The best order of 6 unequal ions in a linear harmonic trap

6 classical particles move on the x axis: 2 of kind A (charge q = 2, trap energy x²) and 4 of kind B (charge q = 3, trap energy 1.5x²). A pair at distance r adds qq′/r. Find the order in the ground state, and enclose its energy E₀.

Bounds, including the cost of other orders, are rounded outwards (lower ones down, upper ones up) after allowing for numerical error, which can move even a round value, and the closest rival's energy is rounded down and its slack up. Percentages come from the printed bounds.

Clusters first. Write each trap energy as kx²/2. The k total 16, so Lagrange's identity bounds the trap energy below by Σ_pairs kk′r²/32, and each pair can be minimized alone.
pair | number | energy | best r | minimum
AA | 1 | (1/8)r² + 4/r | 2.52 | 2.3811
AB | 8 | (3/16)r² + 6/r | 2.52 | 3.5717
BB | 6 | (9/32)r² + 9/r | 2.52 | 5.3575
So E₀ ≥ 63.09. The sum of a triple's three such pair energies has the minimum (certified as below) ABA 10.500 (×4), ABB 13.847 (×12), BBB 17.932 (×4). Each pair lies in 4 triples, and dividing the total by 4 gives E₀ ≥ 69.97. The 15 clusters of 4, divided by 6, give 75.12. The 6 clusters of 5, divided by 4, give 79.26.

In a fixed order each pair energy is convex in x′ − x, so it lies above its tangent at trial positions, a constant force qq′/r². The particles then decouple. With G the net force on one from the others, minimizing kx²/2 − Gx gives E ≥ E_trial − Σ (kx − G)²/(2k) for that whole order. Take ABBBBA at −2.96, −1.74, −0.56, 0.56, 1.74, 2.96. For each later particle, a row gives the distance, the pair energy and the force on that particle.
A₁ | 1.22, 4.91803, 4.0312 | 2.4, 2.5, 1.0417 | 3.52, 1.70455, 0.4842 | 4.7, 1.2766, 0.2716 | 5.92, 0.67568, 0.1141
B₂ | 1.18, 7.62712, 6.4637 | 2.3, 3.91304, 1.7013 | 3.48, 2.58621, 0.7432 | 4.7, 1.2766, 0.2716
B₃ | 1.12, 8.03571, 7.1747 | 2.3, 3.91304, 1.7013 | 3.52, 1.70455, 0.4842
B₄ | 1.18, 7.62712, 6.4637 | 2.4, 2.5, 1.0417
B₅ | 1.22, 4.91803, 4.0312
particle | G | kx | slack
A₁ | −5.9428 | −5.92 | 0.00013
B₂ | −5.1486 | −5.22 | 0.00085
B₃ | −1.8548 | −1.68 | 0.0051
B₄ | 1.8548 | 1.68 | 0.0051
B₅ | 5.1486 | 5.22 | 0.00085
A₆ | 5.9428 | 5.92 | 0.00013
The rows' pair energies sum to 11.07486 + 15.40297 + 13.6533 + 10.12712 + 4.91803, and the trap adds 27.54680. The minimum for ABBBBA is therefore in [82.710, 82.724].

trial for ABBBBA | lower | upper | gap/E₀
equal spacing 1.2 from −3, matched to the equilibrium | 82.36 | 82.81 | 0.54%
equilibrium rounded to 0.1 | 80.7 | 82.9 | 2.7%
equilibrium rounded to 0.01 | 82.710 | 82.724 | 0.017%
equilibrium rounded to 0.001 | 82.7222596 | 82.7222634 | 4.6×10⁻⁶%
Measured from the final upper bound, the cluster bounds leave 24%, 15%, 9.2% and 4.2%.

The closest rival, AABBBB, taken at −3.02, −1.96, −0.91, 0.21, 1.36, 2.66, has the unbalanced forces 0.059, −0.062, −0.108, 0.089, 0.004, 0.018, so it can't go below its energy less its slack, 83.088 − 0.006 = 83.082. Certifying all 9 orders (up to reflection) at their equilibria, in interval arithmetic, took 0.02 s.
rank | order | spacings | E, at least
1 | ABBBBA | 1.22, 1.18, 1.13, 1.18, 1.22 | 82.7222630
2 | AABBBB | 1.05, 1.05, 1.13, 1.15, 1.30 | 83.087
3 | ABBBAB | 1.22, 1.17, 1.12, 1.02, 1.13 | 83.156
4 | ABABBB | 1.21, 1.02, 0.98, 1.14, 1.30 | 83.281
5 | ABBABB | 1.22, 1.17, 0.98, 1.00, 1.29 | 83.305
6 | BABBAB | 1.13, 1.02, 1.11, 1.02, 1.13 | 83.592
7 | BABABB | 1.13, 1.01, 0.97, 1.00, 1.29 | 83.74
8 | BAABBB | 1.12, 0.87, 0.97, 1.14, 1.30 | 83.75
9 | BBAABB | 1.29, 0.99, 0.84, 0.99, 1.29 | 83.92
The first equilibrium's energy is at most 82.7222631. So 82.7222630 ≤ E₀ ≤ 82.7222631, and the ground state is ABBBBA. Any inequivalent order costs at least 0.36 more, about 0.44% of E₀.